# Bounds from the two-particle reduced Hamiltonian: two Si–H σ bonds and one lone pair of the molecule C=C([SiH3])[SiH2]F

The molecule C₂H₇FSi₂ (SMILES C=C([SiH3])[SiH2]F, with its heavy atoms numbered from the left). Bond lengths in Å: Si4–H11, Si4–H12 1.46. We keep 6 electrons in 5 localized RHF/6-31G* orbitals, and freeze the other 50. Filled in the mean field: 1 = p(F), 2 = σ(Si4–H12), 3 = σ(Si4–H11). Empty: 4 = σ*(Si4–H11), 5 = σ*(Si4–H12).

H = Σ h_pq E_pq + ½ Σ (pq|rs) (E_pq E_rs − δ_qr E_ps), where E_pq = a†_p↑ a_q↑ + a†_p↓ a_q↓. It is defined by these rounded integrals, in units of 10 millihartree, with h_pq = h_qp and (pq|rs) = (qp|rs) = (rs|pq). Any others are zero.
h11 = −244, h22 = −218, h33 = −218, h44 = −153, h55 = −153, h12 = −3, h13 = −1, h15 = 2, h23 = −8, h24 = −5, h25 = −6, h34 = −6, h35 = −5, h45 = −7
(11|11) = 86, (11|22) = 24, (11|33) = 24, (11|44) = 27, (11|55) = 28, (22|22) = 60, (22|33) = 27, (22|44) = 29, (22|55) = 51, (33|33) = 60, (33|44) = 50, (33|55) = 29, (44|44) = 47, (44|55) = 31, (55|55) = 48
(15|15) = 1, (24|24) = 2, (25|25) = 12, (34|34) = 11, (35|35) = 2, (45|45) = 2
(11|12) = 1, (11|14) = −1, (11|15) = −6, (11|25) = 3, (11|34) = 3, (11|45) = −1, (22|12) = −1, (22|15) = 1, (22|24) = −1, (22|25) = −8, (22|34) = 4, (22|35) = 4, (22|45) = 2, (33|15) = 1, (33|24) = 4, (33|25) = 4, (33|34) = −8, (33|35) = −1, (33|45) = 2, (44|24) = 2, (44|25) = 4, (44|34) = −6, (44|35) = −1, (44|45) = 1, (55|15) = 1, (55|24) = −1, (55|25) = −6, (55|34) = 4, (55|35) = 2, (55|45) = 1
(12|25) = 1, (23|24) = 1, (23|25) = 1, (23|34) = 1, (23|35) = 1, (23|45) = 1, (24|25) = 1, (24|45) = 1, (25|34) = 1, (25|45) = −1, (34|35) = 1, (34|45) = −1, (35|45) = 1

Proved bounds are rounded outwards, and the gaps between them come from the printed numbers. Means, estimates and other approximate numbers below are rounded one at a time, so a list of them can miss its exact total in the last digit, and one that shows as zero may just be small. The bounds and gains that are used to compare choices come from unrounded coefficients, so a proof with rounded ones can differ from them. Choices that are combined are tuned again together, so their gains do not simply add.

The aim is to bound the lowest energy E of 6 electrons from below, with a proof that diagonalizes only a two-particle matrix.

## A trial state

H is small enough to diagonalize numerically, so we use the ground state and its energy to choose a short trial state, allowing up to nine configurations and 36 determinants in all. For an upper bound, mix these configurations, where |2↑2↓0⟩ means a†_1↑ a†_1↓ a†_2↑ a†_3↑ a†_3↓ a†_4↓ acting on the vacuum, and so on:
φ1 = |22200⟩
φ2 = |20202⟩
φ3 = |22020⟩
φ4 = |2↑2↓0⟩ − |2↓2↑0⟩
φ5 = |22↑↓0⟩ − |22↓↑0⟩
φ6 = |22↑0↓⟩ − |22↓0↑⟩
φ7 = |2↑20↓⟩ − |2↓20↑⟩
The determinant |22200⟩ has the energy −2·244 − 2·218 − 2·218 + 86 + 60 + 60 + 4·24 + 4·24 + 4·27 = −854. By the Slater–Condon rules, the lower triangle of ⟨φi|H + 854|φj⟩ is
φ1: 0
φ2: 12, 136
φ3: 11, 0, 133
φ4: 2, −2, −2, 154
φ5: −2, 0, 2, 16, 148
φ6: 2, −2, −2, −2, −6, 158
φ7: −2, 2, 0, −6, 2, 16, 154
Take ψ = 50 φ1 − 4 φ2 − 4 φ3 − φ4 + φ5 − φ6 + φ7. Then ⟨ψ|H + 854|ψ⟩ = −5218 and ⟨ψ|ψ⟩ = 2540, so E ≤ −854 − 5218/2540 ≤ −856.05.

## Putting every pair in the lowest pair state

Each of N particles belongs to N − 1 pairs, so H is the sum over all pairs of M/(N − 1), where M = h(1) + h(2) + (N − 1) v(1, 2) is Coleman's reduced Hamiltonian for two particles, and v is the repulsion. If M's lowest eigenvalue is m, then M − m is a sum of projectors on pair states, each of which contributes the square of an operator that removes a pair. There are N(N − 1)/2 pairs, so E ≥ N m/2.

Write s12 for the singlet pair state of orbitals 1 and 2, t12 for their triplets, and so on. The diagonal of M is 2 h_pp + (N − 1)(pp|pp) for s_pp, and h_pp + h_qq + (N − 1)((pp|qq) ± (pq|pq)) for s_pq and t_pq. All eigenvalues below include the off-diagonal elements too, and were bounded in exact arithmetic.

With N = 6 electrons, the diagonal is
s11 −58, s12 −342, s13 −342, s14 −262, s15 −252, s22 −136, s23 −301, s24 −216, s25 −56, s33 −136, s34 −66, s35 −216, s44 −71, s45 −141, s55 −66
t12 −342, t13 −342, t14 −262, t15 −262, t23 −301, t24 −236, t25 −176, t34 −176, t35 −236, t45 −161
Its lowest singlet and triplet eigenvalues are at least −351.38 and −350.51, so E ≥ −3·351.38 = −1054.14.

The same can be done with the 4 holes. The completely filled state has the energy −451. Holes repel each other as electrons do, and their one-particle matrix is minus the Fock matrix of that state, h′_pq = −h_pq − Σ_r (2 (pq|rr) − (pr|rq)):
h′11 = −47, h′22 = −90, h′33 = −89, h′44 = −153, h′55 = −156, h′12 = 3, h′13 = 1, h′14 = 1, h′23 = 8, h′24 = −2, h′35 = −2, h′45 = 1

With N = 4 holes, the diagonal is
s11 164, s12 −65, s13 −64, s14 −119, s15 −116, s22 0, s23 −98, s24 −150, s25 −57, s33 2, s34 −59, s35 −152, s44 −165, s45 −210, s55 −168
t12 −65, t13 −64, t14 −119, t15 −122, t23 −98, t24 −162, t25 −129, t34 −125, t35 −164, t45 −222
Its lowest singlet and triplet eigenvalues are at least −218.42 and −224.78, so E ≥ −451 − 2·224.78 = −900.56.

Holes do better, so go on with holes. The bound is still about 44.5 below the upper bound.

## Limits on how the pairs can be distributed

From now on let s12 and t12 also stand for the mean numbers of hole pairs in those states, and n1 for the mean number of holes in orbital 1. Counting pairs gives 3 n1 = 2 s11 + Σ_q (s1q + t1q), over q ≠ 1. The bound lets all 6 pairs sit in one state, which fermions can't do. None of these quantities can be negative:
- 3 − Σ s, summed over all singlet states, which is half the excess of the total spin squared over its least value.
- 1 − n_p + s_pp, 2 − n_p − n_q + 2 s_pq and 6 − 3 n_p − 3 n_q + 2 t_pq, from squaring the operators that add a pair of holes (the D condition).
- n_p − 2 s_pp, n_p + s_pq − t_pq and 3 n_p − 3 s_pq − t_pq, from squaring the operators that flip a spin in p, or move a particle from p to q without or with a spin matrix (the G condition).
Subtracting any positive multiples of them from H only lowers it, and changes only the diagonal of M and a constant. Subtracting x s_pq or x t_pq lowers that element by 3x, and subtracting x n_p lowers each element by x for each of its particles in p.

Optimizing all 71 quantities together shows that they could raise the bound to about −871.24 (computed, not proved), and we look for a short proof that comes close to that. We add a few quantities at a time, and stop when the rest would close little of the gap to the upper bound.

## Round 1

The bound so far would be reached by about these numbers of pairs, after sharing out any under 0.1 among the rest:
t24 = 0.12, t35 = 0.13, t45 = 5.75
They imply n ≈ (0.00, 0.04, 0.04, 1.96, 1.96), against (0.00, 0.01, 0.01, 1.99, 1.99) in ψ. By itself a quantity can help only if it is negative for these numbers, and it can be used most heavily if it is nearly zero in ψ. Each table has a selection of the quantities not yet subtracted. Of those that are clearly negative, it has up to seven that are most negative compared with their effect on M, and any with Σ s. Of those that are clearly positive, it has the one that is smallest in ψ. The last column is what each quantity would add alone, with the best multiples (computed, not proved).

| quantity | for these numbers | in ψ | gain |
| --- | --- | --- | --- |
| 3 − Σ s | 3.00 | 0.00 | 0.0 |
| 1 − n4 + s44 | −0.96 | 0.01 | 22.6 |
| 1 − n5 + s55 | −0.96 | 0.01 | 21.0 |
| n2 + s24 − t24 | −0.08 | 0.00 | 0.7 |
| n3 + s35 − t35 | −0.09 | 0.00 | 0.7 |
| 2 − n4 − n5 + 2 s45 | −1.92 | 0.00 | 2.2 |
| n4 + s45 − t45 | −3.79 | 0.01 | 4.3 |
| n5 + s45 − t45 | −3.79 | 0.01 | 4.3 |

Optimizing these together, and leaving out those that add little, leads us to subtract
15.9(1 − n4 + s44) + 13(1 − n5 + s55) + 0.8(2 − n4 − n5 + 2 s45)

This leaves the constant 30.5 to pay, and the diagonal of M becomes
s11 164, s12 −65, s13 −64, s14 −102.3, s15 −102.2, s22 0, s23 −98, s24 −133.3, s25 −43.2, s33 2, s34 −42.3, s35 −138.2, s44 −179.3, s45 −184.3, s55 −179.4
t12 −65, t13 −64, t14 −102.3, t15 −108.2, t23 −98, t24 −145.3, t25 −115.2, t34 −108.3, t35 −150.2, t45 −191.5
Its lowest singlet and triplet eigenvalues are at least −195.09 and −195.15, so E ≥ −451 − 2·195.15 − 30.5 = −871.8.

## Where the slack is

As we saw, all the quantities together give about −871.24. They only change the diagonal of M. The full D, Q and G conditions, whose squares also mix different orbitals, would give about −856.29 with the same limit on the spin (both computed, not proved).

The lower bound is at most 15.75 below the upper bound. Evaluating each nonnegative part in ψ shows where that slack lies.

| part | slack |
| --- | --- |
| 15.9(1 − n4 + s44) | 0.10 |
| 13(1 − n5 + s55) | 0.08 |
| 0.8(2 − n4 − n5 + 2 s45) | 0.00 |
| the pairs above the lowest eigenvalue of M | 15.56 |
| rounding of the total and of the rows above | 0.01 |

## Result

So −871.80 ≤ E ≤ −856.05 is proved for this Hamiltonian. The window is 15.75 wide (about 158 millihartree). Diagonalizing in floating point gives E ≈ −856.25, which isn't part of the proof.

# The same method for 5 electrons in 5 orbitals of CoF(NH₃)⁺ with its Co–N bond stretched to 2.60 Å

CoF(NH₃)⁺, linear at the metal, with its Co–N bond stretched from 2.00 to 2.60 Å. We keep 5 electrons in 5 localized ROHF/def2-SVP orbitals of the quartet, and freeze the other 40. Filled in the mean field: 1 = d(Co). Half filled: 2 = d′(Co), 3 = d′′(Co), 4 = d′′′(Co). Empty: 5 = s(Co).

H = Σ h_pq E_pq + ½ Σ (pq|rs) (E_pq E_rs − δ_qr E_ps), where E_pq = a†_p↑ a_q↑ + a†_p↓ a_q↓. It is defined by these rounded integrals, in units of 10 millihartree, with h_pq = h_qp and (pq|rs) = (qp|rs) = (rs|pq). Any others are zero.
h11 = −454, h22 = −447, h33 = −453, h44 = −440, h55 = −190, h12 = −2, h24 = −4, h45 = 27
(11|11) = 97, (11|22) = 90, (11|33) = 93, (11|44) = 89, (11|55) = 36, (22|22) = 98, (22|33) = 90, (22|44) = 89, (22|55) = 36, (33|33) = 98, (33|44) = 89, (33|55) = 36, (44|44) = 94, (44|55) = 36, (55|55) = 28
(12|12) = 4, (13|13) = 3, (14|14) = 3, (15|15) = 1, (23|23) = 4, (24|24) = 3, (25|25) = 1, (34|34) = 3, (35|35) = 1, (45|45) = 2
(11|24) = 1, (11|45) = −7, (22|14) = −1, (22|45) = −7, (33|12) = −1, (33|14) = 1, (33|45) = −7, (44|12) = 2, (44|45) = −8, (55|45) = −1
(12|14) = −1, (12|24) = 1, (13|34) = −1, (14|24) = −1

The aim is to bound the lowest energy E of 5 electrons from below, with a proof that diagonalizes only a two-particle matrix.

## A trial state

H is small enough to diagonalize numerically, so we use the ground state and its energy to choose a short trial state, allowing up to nine configurations and 36 determinants in all. For an upper bound, mix these configurations, where |2↑↑↑0⟩ means a†_1↑ a†_1↓ a†_2↑ a†_3↑ a†_4↑ acting on the vacuum, and so on:
φ1 = |2↑↑↑0⟩
φ2 = |↑2↑↑0⟩
The determinant |2↑↑↑0⟩ has the energy −2·454 − 447 − 453 − 440 + 97 + 2·90 + 2·93 + 2·89 + 90 + 89 + 89 − 4 − 3 − 3 − 4 − 3 − 3 = −1359. By the Slater–Condon rules, the lower triangle of ⟨φi|H + 1359|φj⟩ is
φ1: 0
φ2: 1, 5
Take ψ = 10 φ1 − 2 φ2. Then ⟨ψ|H + 1359|ψ⟩ = −20 and ⟨ψ|ψ⟩ = 104, so E ≤ −1359 − 20/104 ≤ −1359.19.

## Putting every pair in the lowest pair state

All eigenvalues below include the off-diagonal elements too, and were bounded in exact arithmetic.

With N = 5 electrons, the diagonal is
s11 −520, s12 −525, s13 −523, s14 −526, s15 −496, s22 −502, s23 −524, s24 −519, s25 −489, s33 −514, s34 −525, s35 −495, s44 −504, s45 −478, s55 −268
t12 −557, t13 −547, t14 −550, t15 −504, t23 −556, t24 −543, t25 −497, t34 −549, t35 −503, t45 −494
Its lowest singlet and triplet eigenvalues are at least −534.88 and −560.68, so E ≥ −2.5·560.68 = −1401.7.

The same can be done with the 5 holes. The completely filled state has the energy −867. Holes repel each other as electrons do, and their one-particle matrix is minus the Fock matrix of that state, h′_pq = −h_pq − Σ_r (2 (pq|rr) − (pr|rq)):
h′11 = −248, h′22 = −249, h′33 = −250, h′44 = −249, h′55 = −121, h′12 = −1, h′24 = 1, h′45 = 24

With N = 5 holes, the diagonal is
s11 −108, s12 −121, s13 −114, s14 −129, s15 −221, s22 −106, s23 −123, s24 −130, s25 −222, s33 −108, s34 −131, s35 −223, s44 −122, s45 −218, s55 −130
t12 −153, t13 −138, t14 −153, t15 −229, t23 −155, t24 −154, t25 −230, t34 −155, t35 −231, t45 −234
Its lowest singlet and triplet eigenvalues are at least −228.1 and −234.26, so E ≥ −867 − 2.5·234.26 = −1452.65.

Electrons do better, so go on with electrons. The bound is still about 42.5 below the upper bound.

## Limits on how the pairs can be distributed

From now on let s12 and t12 also stand for the mean numbers of electron pairs in those states, and n1 for the mean number of electrons in orbital 1. Counting pairs gives 4 n1 = 2 s11 + Σ_q (s1q + t1q), over q ≠ 1. The bound lets all 10 pairs sit in one state, which fermions can't do. None of these quantities can be negative:
- 4 − Σ s, summed over all singlet states, which is half the excess of the total spin squared over its least value.
- 1 − n_p + s_pp, 2 − n_p − n_q + 2 s_pq and 6 − 3 n_p − 3 n_q + 2 t_pq, from squaring the operators that add a pair of electrons (the Q condition).
- n_p − 2 s_pp, n_p + s_pq − t_pq and 3 n_p − 3 s_pq − t_pq, from squaring the operators that flip a spin in p, or move a particle from p to q without or with a spin matrix (the G condition).
Subtracting x s_pq or x t_pq lowers that element by 4x, and subtracting x n_p lowers each element by x for each of its particles in p.

Optimizing all 71 quantities together shows that they could raise the bound to about −1379.51 (computed, not proved), and we look for a short proof that comes close to that.

## Round 1

The bound so far would be reached by about these numbers of pairs, after sharing out any under 0.1 among the rest:
t12 = 7.92, t24 = 2.08
They imply n ≈ (1.98, 2.50, 0.00, 0.52, 0.00), against (1.96, 1.04, 1.00, 1.00, 0.00) in ψ. That puts more than two electrons in orbital 2. The last column is what each quantity would add alone, with the best multiples (computed, not proved).

| quantity | for these numbers | in ψ | gain |
| --- | --- | --- | --- |
| 1 − n1 + s11 | −0.98 | 0.00 | 2.4 |
| 1 − n2 + s22 | −1.50 | 0.00 | 6.0 |
| 1 − n3 + s33 | 1.00 | 0.00 | 0.0 |
| 2 − n1 − n2 + 2 s12 | −2.48 | 0.00 | 6.5 |
| n1 + s12 − t12 | −5.94 | 0.96 | 3.8 |
| n2 + s12 − t12 | −5.42 | 0.04 | 2.9 |
| 6 − 3 n1 − 3 n4 + 2 t14 | −1.50 | 0.08 | 0.8 |
| n4 + s24 − t24 | −1.56 | 0.00 | 2.3 |

Optimizing these together, and leaving out those that add little, leads us to subtract
9.1(1 − n1 + s11) + 9.6(1 − n3 + s33) + 3.2(2 − n1 − n2 + 2 s12) + 3.3(n4 + s24 − t24)

This leaves the constant 25.1 to pay, and the diagonal of M becomes
s11 −531.8, s12 −535.1, s13 −501.1, s14 −517, s15 −483.7, s22 −495.6, s23 −511.2, s24 −532.3, s25 −485.8, s33 −533.2, s34 −518.7, s35 −485.4, s44 −510.6, s45 −481.3, s55 −268
t12 −541.5, t13 −525.1, t14 −541, t15 −491.7, t23 −543.2, t24 −529.9, t25 −493.8, t34 −542.7, t35 −493.4, t45 −497.3
Its lowest singlet and triplet eigenvalues are at least −547.01 and −547.1, so E ≥ −2.5·547.1 − 25.1 = −1392.85.

## Round 2

The bound so far would be reached by about these numbers of pairs, after sharing out any under 0.1 among the rest:
t12 = 0.45, t14 = 3.54, t23 = 1.56, t24 = 2, t34 = 2.45
They imply n ≈ (1.00, 1.00, 1.00, 2.00, 0.00).

| quantity | for these numbers | in ψ | gain |
| --- | --- | --- | --- |
| 1 − n4 + s44 | −1.00 | 0.00 | 2.0 |
| 6 − 3 n1 − 3 n2 + 2 t12 | 0.90 | 0.00 | 0.0 |
| n1 + s14 − t14 | −2.54 | 0.96 | 1.3 |
| n4 + s14 − t14 | −1.54 | 0.00 | 0.9 |
| 2 − n2 − n4 + 2 s24 | −1.00 | 0.00 | 3.4 |
| n2 + s24 − t24 | −1.00 | 0.04 | 1.1 |
| 2 − n3 − n4 + 2 s34 | −1.00 | 0.00 | 2.6 |
| n3 + s34 − t34 | −1.45 | 0.00 | 0.8 |

Optimizing these together with the ones subtracted earlier, and leaving out those that add little, leads us to subtract, in all,
3.5(1 − n1 + s11) + 5.1(1 − n3 + s33) + 4.2(2 − n1 − n2 + 2 s12) + 3.4(2 − n2 − n4 + 2 s24) + 1.4(n4 + s24 − t24) + 0.9(2 − n3 − n4 + 2 s34)

This leaves the constant 25.6 to pay, and the diagonal of M becomes
s11 −518.6, s12 −543.3, s13 −509.3, s14 −515.4, s15 −488.3, s22 −486.8, s23 −510.4, s24 −541.3, s25 −481.4, s33 −522.4, s34 −523.3, s35 −489, s44 −498.2, s45 −475.1, s55 −268
t12 −541.7, t13 −533.3, t14 −539.4, t15 −496.3, t23 −542.4, t24 −526.9, t25 −489.4, t34 −540.1, t35 −497, t45 −491.1
Its lowest singlet and triplet eigenvalues are at least −545.45 and −545.43, so E ≥ −2.5·545.45 − 25.6 = −1389.225.

## Round 3

The bound so far would be reached by about these numbers of pairs, after sharing out any under 0.1 among the rest:
s12 = 0.51, s24 = 0.45, t12 = 2.65, t13 = 0.18, t14 = 0.81, t23 = 2.9, t24 = 1.41, t34 = 1.09
They imply n ≈ (1.04, 1.98, 1.04, 0.94, 0.00).

| quantity | for these numbers | in ψ | gain |
| --- | --- | --- | --- |
| 1 − n2 + s22 | −0.98 | 0.00 | 2.8 |
| 1 − n4 + s44 | 0.06 | 0.00 | 0.0 |
| n1 + s12 − t12 | −1.10 | 0.96 | 0.3 |
| 3 n1 − 3 s12 − t12 | −1.07 | 2.88 | 0.1 |
| n2 + s12 − t12 | −0.16 | 0.04 | 0.0 |
| 2 − n2 − n3 + 2 s23 | −1.02 | 0.00 | 2.9 |
| n2 + s23 − t23 | −0.92 | 0.04 | 0.4 |
| n3 + s23 − t23 | −1.86 | 0.00 | 1.1 |

Optimizing these together with the ones subtracted earlier, and leaving out those that add little, leads us to subtract, in all,
6.7(1 − n1 + s11) + 5.9(1 − n2 + s22) + 4(1 − n3 + s33) + 6.9(1 − n4 + s44) + 4(2 − n1 − n2 + 2 s12) + 4(2 − n2 − n3 + 2 s23) + 1.2(n4 + s24 − t24) + 3.1(2 − n3 − n4 + 2 s34)

This leaves the constant 45.7 to pay, and the diagonal of M becomes
s11 −525.4, s12 −532.4, s13 −501.2, s14 −506.5, s15 −485.3, s22 −497.8, s23 −531, s24 −501.1, s25 −475.1, s33 −507.8, s34 −529.9, s35 −483.9, s44 −514, s45 −469.2, s55 −268
t12 −532.4, t13 −525.2, t14 −530.5, t15 −493.3, t23 −531, t24 −515.5, t25 −483.1, t34 −529.1, t35 −491.9, t45 −485.2
Its lowest singlet and triplet eigenvalues are at least −535.6 and −535.61, so E ≥ −2.5·535.61 − 45.7 = −1384.725.

## Round 4

This round allows every quantity subtracted earlier, including any since left out. With those, the best bound would be reached by about these numbers of pairs, after sharing out any under 0.1 among the rest:
s11 = 0.91, s12 = 0.48, t12 = 2.1, t13 = 2, t14 = 1.33, t23 = 0.47, t24 = 1.05, t34 = 1.66
They imply n ≈ (1.93, 1.03, 1.03, 1.01, 0.00).

| quantity | for these numbers | in ψ | gain |
| --- | --- | --- | --- |
| 6 − 3 n1 − 3 n2 + 2 t12 | 1.33 | 0.00 | 0.0 |
| n2 + s12 − t12 | −0.60 | 0.04 | 0.1 |
| 2 − n1 − n3 + 2 s13 | −0.97 | 0.00 | 3.5 |
| n3 + s13 − t13 | −0.97 | 0.00 | 1.4 |
| 2 − n1 − n4 + 2 s14 | −0.94 | 0.00 | 2.1 |
| n4 + s14 − t14 | −0.32 | 0.00 | 0.0 |
| n3 + s34 − t34 | −0.63 | 0.00 | 0.1 |
| n4 + s34 − t34 | −0.65 | 0.00 | 0.1 |

Optimizing these together with the ones subtracted earlier, and leaving out those that add little, leads us to subtract, in all,
7.1(1 − n1 + s11) + 7.8(1 − n2 + s22) + 5.5(1 − n3 + s33) + 6.2(1 − n4 + s44) + 4(2 − n1 − n2 + 2 s12) + 3.9(2 − n1 − n3 + 2 s13) + 2.2(2 − n1 − n4 + 2 s14) + 3(2 − n2 − n3 + 2 s23) + 2.5(2 − n2 − n4 + 2 s24) + 1.2(n4 + s24 − t24) + 3(2 − n3 − n4 + 2 s34)

This leaves the constant 63.8 to pay, and the diagonal of M becomes
s11 −514, s12 −522.5, s13 −521.6, s14 −513.7, s15 −478.8, s22 −498.6, s23 −515.3, s24 −513.8, s25 −471.7, s33 −505.2, s34 −520.9, s35 −479.6, s44 −503.4, s45 −465.3, s55 −268
t12 −522.5, t13 −514.4, t14 −520.1, t15 −486.8, t23 −523.3, t24 −508.2, t25 −479.7, t34 −520.9, t35 −487.6, t45 −481.3
Its lowest singlet and triplet eigenvalues are at least −526.31 and −526.34, so E ≥ −2.5·526.34 − 63.8 = −1379.65.

## Where the slack is

As we saw, all the quantities together give about −1379.51. They only change the diagonal of M. The full D, Q and G conditions, whose squares also mix different orbitals, would give about −1359.30 with the same limit on the spin (both computed, not proved).

The lower bound is at most 20.46 below the upper bound.

| part | slack |
| --- | --- |
| 7.1(1 − n1 + s11) | 0.00 |
| 7.8(1 − n2 + s22) | 0.00 |
| 5.5(1 − n3 + s33) | 0.00 |
| 6.2(1 − n4 + s44) | 0.00 |
| 4(2 − n1 − n2 + 2 s12) | 0.00 |
| 3.9(2 − n1 − n3 + 2 s13) | 0.00 |
| 2.2(2 − n1 − n4 + 2 s14) | 0.00 |
| 3(2 − n2 − n3 + 2 s23) | 0.00 |
| 2.5(2 − n2 − n4 + 2 s24) | 0.00 |
| 1.2(n4 + s24 − t24) | 0.00 |
| 3(2 − n3 − n4 + 2 s34) | 0.00 |
| the pairs above the lowest eigenvalue of M | 20.46 |

## Result

So −1379.65 ≤ E ≤ −1359.19 is proved for this Hamiltonian. The window is 20.46 wide (about 205 millihartree). Diagonalizing in floating point gives E ≈ −1359.30, which isn't part of the proof.